An image state above a dielectric film in a pressing field

A film of thickness d = 20 and permittivity 3 lies on a metal, so v = 0.125/z + 0.1875Σ (−0.5)ⁿ⁻¹/(z + 20n) over n ≥ 1. In atomic units H = −½ d²/dz² + V on the continuum z > 0, with a hard wall at 0 and V = −v + 0.0002z. Enclose E, the lowest level.

Bounds are rounded outwards (lower ones down, upper ones up), and coefficients so as to raise the parabola. Gaps and percentages come from the printed numbers.

Near 0, v ≈ 0.125/z + 0.007602, and far out v ≈ 0.25/z − (5/3)/z². Since V ≥ −0.25/z, the Coulomb level with no nodes, n = 1, gives E ≥ −0.25²/(2·1²) = −1/32. V is concave in z², so it lies below the parabola −0.01844 + 0.00004174z² that touches at z = 13. Its frequency is ω = √0.00008348, so E ≤ −0.01844 + 1.5ω ≤ −0.00473.

The positive function ψ = z (z + 41)^(5.33) exp(−0.255z) has
  Hψ/ψ = V − 0.0325125 + 0.125/z + 1.48915/(z + 41) − 11.53945/(z + 41)².
Interval arithmetic shows that this exceeds −0.0108 everywhere, so by Barta's theorem E does too.
Some values, each from the unrounded v:
z | z·v | V | parabola | Hψ/ψ
0.3 | 0.127 | −0.424 | −0.0184 | −0.0106
1 | 0.132 | −0.132 | −0.0184 | −0.0106
2 | 0.139 | −0.0689 | −0.0183 | −0.0106
5 | 0.155 | −0.0299 | −0.0174 | −0.0105
7 | 0.163 | −0.0219 | −0.0164 | −0.0106
10 | 0.174 | −0.0154 | −0.0143 | −0.0106
20 | 0.196 | −0.00580 | −0.00174 | −0.0107
50 | 0.222 | 0.00556 | 0.0859 | −0.00948

Temple's E ≥ ⟨H⟩ − variance/(ρ − ⟨H⟩) needs a floor ρ under all but one level. Counting nodes in a staircase below V gives ρ = 0.0013. The trial φ = z (1 + 0.065z)exp(−0.19z) has Hφ = z (−0.001475 − 0.00117325z)exp(−0.19z) + (V + 0.125/z)φ, so ⟨H⟩ ≈ 0.0110782 − 0.0236443 + 0.0019616 = −0.0106045, the first term being kinetic, with variance 1.06e-7. Subtracting 1.06e-7/0.0119 gives E ≥ −0.01062.

Lehmann's and Ritz's bounds from z (1 + (α − 0.125)z)exp(−αz), with a geometric sequence of α chosen afresh in each row. The moments (uncertified) are Ritz's, and the variance is that of the mixture with the highest Temple bound. Gaps are relative to the last ⟨v⟩.
functions | first α | ratio | ⟨z⟩ | ⟨v⟩ | variance | lower | upper | gap/⟨v⟩ | seconds, given the α
1 | 0.19 | – | 9.81 | 0.0236 | 1.1e-7 | −0.0106135 | −0.0106045 | 3.8e-4 | 0.02
2 | 0.2 | 1.3 | 9.78 | 0.0236 | 9.9e-9 | −0.01060834 | −0.01060750 | 3.6e-5 | 0.02
3 | 0.15 | 1.3 | 9.76 | 0.0236 | 2.5e-8 | −0.01060802 | −0.01060785 | 7.2e-6 | 0.02
5 | 0.1 | 1.2 | 9.76 | 0.0236 | 2.8e-11 | −0.0106079091 | −0.0106079067 | 1.0e-7 | 0.03

So −0.0106079091 ≤ E ≤ −0.0106079067. Half of the variance comes from z < 9.0 with one function, and from z < 37 with 5. Relative to ⟨v⟩, the earlier lower bounds fall short of the best upper one by 87% (Coulomb) and 0.81% (Barta).

Some low levels:
level | parabola | lower | upper
1 | −0.00473 | −0.010608 | −0.010607
2 | 0.005811 | 0.001584 | 0.001585
3 | 0.011559 | 0.007690 | 0.007691
4 | 0.01605 | 0.012279 | 0.012281